The Neumann gap of a polyomino of 16 squares

· · · A B · · · ·
· · · · C D E F G
· · · H I · · J K
L M N O · · · P ·

With ∂ψ/∂n = 0 on the boundary of these 16 unit squares, the continuum −∇² has λ₁ = 0. Bound λ₂. Refine the bounds with high-order elements.

Bounds are rounded outwards (lower ones down, upper ones up). Widths come from the printed bounds.

Let m be the mean of ψ on a square. Over adjacent pairs, Σ(m − m′)² ≤ ∫|∇ψ|², and the variance within the squares is at most ∫|∇ψ|²/π². Adding the variances between and within them gives 1/λ₂ ≤ 1/a + 1/π², where a is the gap of the squares' graph Laplacian.

Dropping JK leaves a tree. Join every pair of squares by its path. By Cauchy–Schwarz, 16/a is at most the largest total length of the paths through one link.

link | smaller side | sizes | each side's summed distances to it | total length
CD | DEFGJKP | 7, 9 | 17, 24 | 7×9 + 9×17 + 7×24 = 384
CI | HILMNO | 6, 10 | 15, 27 | 6×10 + 10×15 + 6×27 = 372
DE | EFGJKP | 6, 10 | 11, 33 | 6×10 + 10×11 + 6×33 = 368
HI | HLMNO | 5, 11 | 10, 37 | 5×11 + 11×10 + 5×37 = 350
EF | FGJKP | 5, 11 | 6, 43 | 5×11 + 11×6 + 5×43 = 336
HO | LMNO | 4, 12 | 6, 48 | 4×12 + 12×6 + 4×48 = 312
NO | LMN | 3, 13 | 3, 60 | 3×13 + 13×3 + 3×60 = 258
MN | LM | 2, 14 | 1, 73 | 2×14 + 14×1 + 2×73 = 188
FG | GK | 2, 14 | 1, 57 | 2×14 + 14×1 + 2×57 = 156
FJ | JP | 2, 14 | 1, 57 | 2×14 + 14×1 + 2×57 = 156
BC | AB | 2, 14 | 1, 45 | 2×14 + 14×1 + 2×45 = 132
LM | L | 1, 15 | 0, 87 | 15 + 87 = 102
GK | K | 1, 15 | 0, 71 | 15 + 71 = 86
JP | P | 1, 15 | 0, 71 | 15 + 71 = 86
AB | A | 1, 15 | 0, 59 | 15 + 59 = 74

So a ≥ 1/24 and λ₂ ≥ 0.0414. The full Laplacian has the diagonal (1, 2, 3, 2, 2, 3, 2, 2, 2, 3, 2, 1, 2, 2, 2, 1). With 0.056 taken off it, the pivots are 0.944, 0.885, 1.81, 1.39, 1.23, 2.13, 1.47, 1.94, 0.467, 2.24, 0.413, 0.944, 0.885, 0.814, −0.535, 0.00072. Only O's is negative, so a > 0.056 and λ₂ ≥ 0.0556. From above, try a bilinear ψ with these corner values:

  ·   ·   ·   3   3   3   ·   ·   ·   ·
  ·   ·   ·   3   3   2  −6 −13 −17 −19
  ·   ·   ·  11   8   3  −6 −15 −18 −19
 23  22  19  14  11   8   · −19 −19 −19
 23  22  19  16  14   ·   · −20 −20   ·

Summed from A to P, ∫|∇ψ|² = (0 + 4 + 124 + 436 + 394 + 88 + 16 + 108 + 196 + 60 + 4 + 6 + 54 + 106 + 76 + 6)/6 = 839/3, ∫ψ² = (324 + 274 + 634 + 328 + 3796 + 8974 + 11998 + 4410 + 2122 + 11370 + 12658 + 18228 + 15156 + 10456 + 6844 + 13692)/36 = 30316/9 and ∫ψ = 1/4. Without its mean, ψ gives λ₂ ≤ 0.0831. On triangles of diameter h, Crouzeix–Raviart elements with Liu's correction, and conforming linear ones, give these lower and upper bounds:

h | edges | lower | upper | width/upper | time
1 | 112 | 0.0653 | 0.0831 | 21% | 10 ms
1/2 | 416 | 0.0695 | 0.0767 | 9.4% | 20 ms
1/4 | 1600 | 0.0714 | 0.0743 | 3.9% | 40 ms
1/8 | 6272 | 0.0722 | 0.0734 | 1.6% | 0.2 s (also bounding λ₃ to λ₆)

The finest mesh also proves λ₃ ≥ ρ = 0.204. For a normalized trial state u of energy Λ < ρ and a field σ with div σ = −Λu and σ·n = 0 on the walls, let η² = ∫|σ − ∇u|². Lehmann–Goerisch gives 1/λ₂ ≤ 1/Λ + ρη²/(Λ²(ρ − Λ)).

degree | triangles | η² | lower | upper Λ | width/upper | time
2 | 64 | 0.0022 | 0.0710 | 0.0744 | 4.6% | 10 ms
3 | 256, graded | 2.82×10⁻⁵ | 0.072759 | 0.0728038 | 0.062% | 30 ms
4 | 448, graded | 8.12×10⁻⁷ | 0.0727824 | 0.07278376 | 0.0019% | 0.1 s